Two-sided bounds on the detachment energies of HAlCl⁻

HAlCl⁻ lies in the yz plane, with z pointing from Al to Cl and H on the +y side. It has Al–H = 1.71 Å, Al–Cl = 2.31 Å and ∠HAlCl = 96°. Ĥ is the Coulomb Hamiltonian of 12 electrons (20 more are frozen) in 9 orbitals: 9a′² 10a′² 11a′² 3a″² 12a′² 13a′² of Hartree–Fock (RHF) in aug-cc-pVDZ, and the 3 virtual combinations closest to the STO-3G space. Its rounded integrals define a finite-basis problem, not the continuum one. Energies are in eV, with totals counted from E(RHF) = −702.066 Eh. The Fock levels are 9a′ −23.36 (96% on Cl), 10a′ −9.49 (51% on Cl), 11a′ −7.33 (80% on Cl), 3a″ −7.07 (98% on Cl), 12a′ −6.40 (52% on Cl), 13a′ −1.88, 4a″ 10.50 (98% on Al), 14a′ 14.32 (85% on Al) and 15a′ 17.41 (71% on Al). Percentages are uncertified weights of orbitals on atoms and, below, of vectors in excitations i → a of the RHF determinant (only the largest are listed).

ψ is the lowest of 1316 ¹A′ states (in Cs). Bound the vertical detachment energies I₁ ≤ I₂ ≤ …, counted within each symmetry, to ²A′ and ²A″ states of HAlCl in the same orbitals, with trial spaces of up to n + 1 holes and n particles (1h, 2h1p, …) and sharp floors under higher levels. Bounds are rounded outwards. Widths are taken from the printed bounds; other table entries, intermediate steps and diagnostics use unrounded values.

As exceptions, the intervals for I + ε and comparisons between bounds come from the printed numbers. In the tables, the Ritz value θ₁ is an upper bound, and so is rounded up.

A converged Temple bound fixes ψ's energy at −0.6261. Counted from there, Ritz values θ_j are upper bounds on I_j. Let W be the Gram matrix of their residuals, with W₁₁ = σ₁². Let β_m be level m + 1, rounded down after an untimed diagonalization and proved by a Cholesky factorization, so that I_(m+1) ≥ β_m. If θ_m < β_m, the eigenvalues of the m×m matrix θ_j δ_jk − W_jk/√((β_m − θ_j)(β_m − θ_k)) are lower bounds on I₁ to I_m (Lehmann; Temple for m = 1).

²A′ has 3080 states, beginning with 96% 13a′ hole, 91% 12a′ hole, 91% 11a′ hole and 82% 10a′ hole, and β₁ = 5.72, β₂ = 6.58 and β₃ = 8.61. The bare 13a′ hole has θ = 1.882 + 0.626, and 34% of its variance is from 2h1p terms; its largest part is 7.2% 10a′² 13a′ → 14a′². At 3h2p, θ₁ = 1.671, θ₂ = 5.763, W₁₁ = 0.6556, W₂₂ = 1.554 and |W₁₂| = 0.2335. Temple gives I₁ ≥ 1.671 − 0.6556/(5.72 − 1.671) ≈ 1.50. For m = 2 the diagonal is 1.671 − 0.6556/4.909 = 1.54 and 5.763 − 1.554/0.817 = 3.86, and the coupling 0.2335/√(4.909×0.817) = 0.117, so I₁ ≥ 1.53 and I₂ ≥ 3.86.
space | size | ms | θ₁ | σ₁ | I₁ ≥ (m = 1) | I₁ ≥ (m = 2) | I₁ ≥ (m = 3) | I₂ without β₁ | I₃ without β₂
1h | 5 | 18 | 2.51 | 4.40 | −3.51 | – | −34.65 | [−8.40, 7.03] | [−0.63, 7.96]
2h1p | 67 | 17 | 2.14 | 3.86 | −2.03 | −44.41 | −3.53 | [−0.18, 6.30] | [0.21, 7.20]
3h2p | 422 | 23 | 1.672 | 0.810 | 1.509 | 1.532 | 1.576 | [5.20, 5.77] | [5.76, 6.63]
4h3p | 1322 | 190 | 1.661 | 0.441 | 1.612 | 1.620 | 1.632 | [5.62, 5.74] | [6.41, 6.60]
5h4p | 2411 | 1800 | 1.6574 | 0.0559 | 1.6565 | 1.6567 | 1.6569 | [5.7220, 5.7264] | [6.5759, 6.5829]
At 3h2p, m = 3 is 1.7 times as tight as Temple.

²A″ has 2968 states, beginning with 48% 13a′² → 4a″, 48% 3a″ hole, 84% 12a′ 13a′ → 4a″ and 88% 11a′ 13a′ → 4a″, and β₁ = 6.45, β₂ = 9.44 and β₃ = 10.08. The bare 3a″ hole has θ = 7.068 + 0.626, and 41% of its variance is from 2h1p terms; its largest part is 11% 3a″ 12a′ → 14a′. At 4h3p, Temple gives I₁ ≥ 6.307 − 0.5931²/(6.45 − 6.307) ≈ 3.8.
space | size | ms | θ₁ | σ₁ | I₁ ≥ (m = 1) | I₁ ≥ (m = 2) | I₁ ≥ (m = 3) | I₂ without β₁
1h | 1 | 6 | 7.70 | 5.36 | – | – | – | –
2h1p | 47 | 14 | 6.95 | 3.98 | – | 0.04 | – | [0.65, 7.13]
3h2p | 382 | 18 | 6.41 | 1.55 | −42.00 | 3.21 | −15.21 | [5.85, 6.67]
4h3p | 1282 | 250 | 6.307 | 0.593 | 3.853 | 6.194 | 6.212 | [6.34, 6.46]
5h4p | 2335 | 980 | 6.301 | 0.227 | 5.954 | 6.283 | 6.286 | [6.4438, 6.4516]
6h5p | 2873 | 2100 | 6.3000 | 0.0126 | 6.2989 | 6.2999 | 6.2999 | [6.4509, 6.4512]
At 4h3p, m = 3 is 26 times as tight as Temple.

The best bounds, including those from β, compare with Koopmans' theorem (ε is the Fock level, as rounded) as follows, for the distinct tabulated levels enclosed to within 2 eV:
state | largest part | I | width/I | Koopmans' −ε | I + ε
1 ²A′ | 96% 13a′ hole | [1.6569, 1.6574] | 0.030% | 1.88 | [−0.2231, −0.2226]
2 ²A′ | 91% 12a′ hole | [5.7220, 5.7264] | 0.077% | 6.40 | [−0.6780, −0.6736]
1 ²A″ | 48% 13a′² → 4a″ | [6.2999, 6.3000] | 0.0016% | – | –
2 ²A″ | 48% 3a″ hole | [6.4509, 6.4512] | 0.0047% | – | –
3 ²A′ | 91% 11a′ hole | [6.58, 6.5829] | 0.044% | 7.33 | [−0.7500, −0.7471]